Handy–Bessis bounds for the potential 5/r + r (two dimensions, ℓ = 0)

A particle in two dimensions has H = p² + V(r), with V = 5/r + r and ħ = 2m = 1. Its angular momentum is ℓ = 0. Bound the lowest level of this sector, E₀.

Bounds, including derived ones, are rounded outwards (lower ones down, upper ones up). Widths and widening factors come from the printed numbers.

The reduced radial function u obeys −u″ + Uu = Eu, with U = −0.25r⁻² + 5r⁻¹ + r, and vanishes at the origin like √r. The lowest state has no node, so μₜ = ∫rᵗ Gu dr, with G = √r, are the moments of a positive measure. For a test function Gh, (H − E)Gh = GR with
  R = −h″ − r⁻¹h′ + (r + 5r⁻¹ − E)h.
At E = E₀, ∫GRu dr = 0. Taking h = rᵗ gives
  μₜ₊₁ − Eμₜ + 5μₜ₋₁ − t²μₜ₋₂ = 0
With μ₀ = 1, in terms of E and μ₁,
  μ₋₁ = 0.2E − 0.2μ₁
  μ₂ = −5 + 0.2E − 0.2μ₁ + Eμ₁
  μ₃ = 4 − 5E + 0.2E² − 5μ₁ − 0.2Eμ₁ + E²μ₁
  μ₄ = 25 + 3E − 5E² + 0.2E³ + 10μ₁ − 10Eμ₁ − 0.2E²μ₁ + E³μ₁
  μ₅ = −100 + 53.2E + 2E² − 5E³ + 0.2E⁴ + 21.8μ₁ + 27Eμ₁ − 15E²μ₁ − 0.2E³μ₁ + E⁴μ₁

Their Hankel matrix must be positive, also when weighted by r⁻¹. For instance,
  μ₂ − μ₁² = −5 + 0.2E − 0.2μ₁ + Eμ₁ − μ₁² ≥ 0
  μ₁μ₃ − μ₂² = −25 + 2E − 0.04E² + 2μ₁ + 5.08Eμ₁ − 0.2E²μ₁ − 5.04μ₁² + 0.2Eμ₁² ≥ 0
Where that fails, some h has R > 0, which the integral above forbids at E₀. At E = 4.7,
  h = r³ − 10r² + 20r + 40
  h′ = 3r² − 20r + 20
  h″ = 6r − 20
  R = r⁴ − 14.7r³ + 72r² − 113r − 48 + 180r⁻¹
R is positive for r > 0, with minimum 0.37 at r ≈ 2.31. As h > 0 too, the local energy E + R/h exceeds E, and E₀ > 4.7 (Barta).
At E = 5.6,
  h = r⁵ − 17r⁴ + 80r³ + 30r² − 740r + 480
  h′ = 5r⁴ − 68r³ + 240r² + 60r − 740
  h″ = 20r³ − 204r² + 480r + 60
  R = r⁶ − 22.6r⁵ + 180.2r⁴ − 528r³ − 236r² + 4054r − 6508 + 3140r⁻¹
R is positive for r > 0, with minimum 8.6 at r ≈ 4.09. Here h changes sign at r ≈ 0.700 and 4.85. Kept only where h < 0, so that hR < 0, the test function is a trial state of energy below E, so E₀ < 5.6.
The table has the best bounds found as more moments are used, each with an exactly checked h. Diagonalization guides the search for E. The interval's width is relative to the first excitation energy in this sector, E₁ − E₀ ≈ 1.21.

moments up to | matrix size | E₀ | width | seconds
r² | 2 | ≥ 4.47 | — | 0.02
r⁴ | 3 | ≥ 4.81 | — | 0.03
r⁶ | 4 | [4.81, 5.42] | 0.50 | 0.04
r⁸ | 5 | [5.04, 5.22] | 0.15 | 0.04
r¹⁰ | 6 | [5.093, 5.147] | 0.045 | 0.05
r¹² | 7 | [5.094, 5.110] | 0.013 | 0.06
r¹⁴ | 8 | [5.1026, 5.1048] | 0.0018 | 0.07
r¹⁶ | 9 | [5.10380, 5.1047] | 7.4×10⁻⁴ | 0.08
r²⁰ | 11 | [5.103997, 5.104033] | 3.0×10⁻⁵ | 0.1
r²⁴ | 13 | [5.10402588, 5.1040270] | 9.3×10⁻⁷ | 0.2
r²⁸ | 15 | [5.10402603, 5.10402607] | 3.3×10⁻⁸ | 0.2

With moments up to r¹⁰: leaving out the matrix weighted by r⁻¹ widens the interval to [5.093, 5.17], by a factor of 1.4. Any positive factor may multiply both the measure and the test function, which changes the recursion. With moments up to r¹⁰, and factors scaled to the diagonalized state's size:

factor | E₀ | width
exp(−0.15r) | [5.091, 5.118] | 0.022
exp(−0.4r) | [5.086, 5.110] | 0.020
exp(−r) | [5.1029, 5.111] | 0.0067

With the factor exp(−r),
  R = −h″ + (2 − r⁻¹)h′ + (r − 1 + 6r⁻¹ − E)h
  μₜ₊₁ − [1 + E]μₜ + 2(t + 3)μₜ₋₁ − t²μₜ₋₂ = 0
At E = 5.07,
  h = r⁷ + 100r⁶ − 1100r⁵ + 2400r⁴ + 3000r³ + 5600r² + 2000r + 1500
  h′ = 7r⁶ + 600r⁵ − 5500r⁴ + 9600r³ + 9000r² + 11200r + 2000
  h″ = 42r⁵ + 3000r⁴ − 22000r³ + 28800r² + 18000r + 11200
  R = r⁸ + 93.93r⁷ − 1687r⁶ + 10828r⁵ − 32768r⁴ + 48490r³ − 34392r² + 18360r − 15505 + 7000r⁻¹
R is positive for r > 0, with minimum 140 at r ≈ 2.68. Also h > 0, so E₀ > 5.07.
At E = 5.12,
  h = r⁷ − 21r⁶ + 153r⁵ − 410r⁴ + 264r³ − 520r² − 90r − 1
  h′ = 7r⁶ − 126r⁵ + 765r⁴ − 1640r³ + 792r² − 1040r − 90
  h″ = 42r⁵ − 630r⁴ + 3060r³ − 4920r² + 1584r − 1040
  R = r⁸ − 27.12r⁷ + 301.52r⁶ − 1773.36r⁵ + 5977.2r⁴ − 11700.68r³ + 12820.4r² − 7026.2r + 1366.12 + 84r⁻¹
R is positive for r > 0, with minimum 1.4 at r ≈ 2.02. Here h changes sign at r ≈ 6.53, so E₀ < 5.12.

moments up to | E₀ with this factor | width | seconds
r² | ≥ 4.48 | — | 0.02
r⁴ | [4.87, 6.07] | 0.99 | 0.04
r⁶ | [5.03, 5.21] | 0.15 | 0.04
r⁸ | [5.083, 5.115] | 0.026 | 0.04
r¹⁰ | [5.1029, 5.111] | 0.0067 | 0.05
r¹² | [5.1029, 5.10426] | 0.0011 | 0.06
r¹⁴ | [5.10397, 5.10414] | 1.4×10⁻⁴ | 0.07
r¹⁶ | [5.104018, 5.104034] | 1.3×10⁻⁵ | 0.09
r²⁰ | [5.10402595, 5.10402645] | 4.1×10⁻⁷ | 0.1
r²⁴ | [5.10402605, 5.10402606] | 8.3×10⁻⁹ | 0.2

E₀ is concave in the coefficient of r⁻¹ in V, with slope ⟨r⁻¹⟩. The same method gives E₀ ≥ 5.0189686 at 4.8 and E₀ ≥ 5.1875042 at 5.2. The chords to E₀ ≤ 5.10402606 at 5 put ⟨r⁻¹⟩ in [0.4173, 0.4253], and diagonalization gives 0.4213.

Let E* be the lowest level for ℓ = 1. With test functions r^(3/2) exp(−r) h,
  R = −h″ + (2 − 3r⁻¹)h′ + (r − 1 + 8r⁻¹ − E)h
  μₜ₊₁ − [1 + E]μₜ + 2(t + 4)μₜ₋₁ − t(t + 2)μₜ₋₂ = 0
  μ₋₁ = 0.125 + 0.125E − 0.125μ₁
  μ₂ = −9.625 + 0.375E + 0.625μ₁ + Eμ₁
  μ₃ = −1.625 − 9.25E + 0.375E² − 11.375μ₁ + 1.625Eμ₁ + E²μ₁
At E = 5.26,
  h = r⁵ − 11r⁴ + 26r³ + 38r² − 13r + 43
  h′ = 5r⁴ − 44r³ + 78r² + 76r − 13
  h″ = 20r³ − 132r² + 156r + 76
  R = r⁶ − 17.26r⁵ + 112.86r⁴ − 335.76r³ + 377.12r² + 190.38r − 703.18 + 383r⁻¹
R is positive for r > 0, with minimum 0.63 at r ≈ 2.96. Also h > 0, so E* > 5.26.
At E = 5.303,
  h = r⁷ − 16r⁶ + 70r⁵ + 54r⁴ − 670r³ + 20r² − 1240r − 90
  h′ = 7r⁶ − 96r⁵ + 350r⁴ + 216r³ − 2010r² + 40r − 1240
  h″ = 42r⁵ − 480r⁴ + 1400r³ + 648r² − 4020r + 40
  R = r⁸ − 22.303r⁷ + 192.848r⁶ − 770.21r⁵ + 1017.638r⁴ + 2657.01r³ − 12042.06r² + 18015.72r − 11992.73 + 3000r⁻¹
R is positive for r > 0, with minimum 5.3 at r ≈ 2.04. Here h changes sign at r ≈ 6.43, so E* < 5.303.
Moments up to r²⁴ put E* in [5.29394504, 5.29394506], and E* − E₀ in [0.18991898, 0.18991901].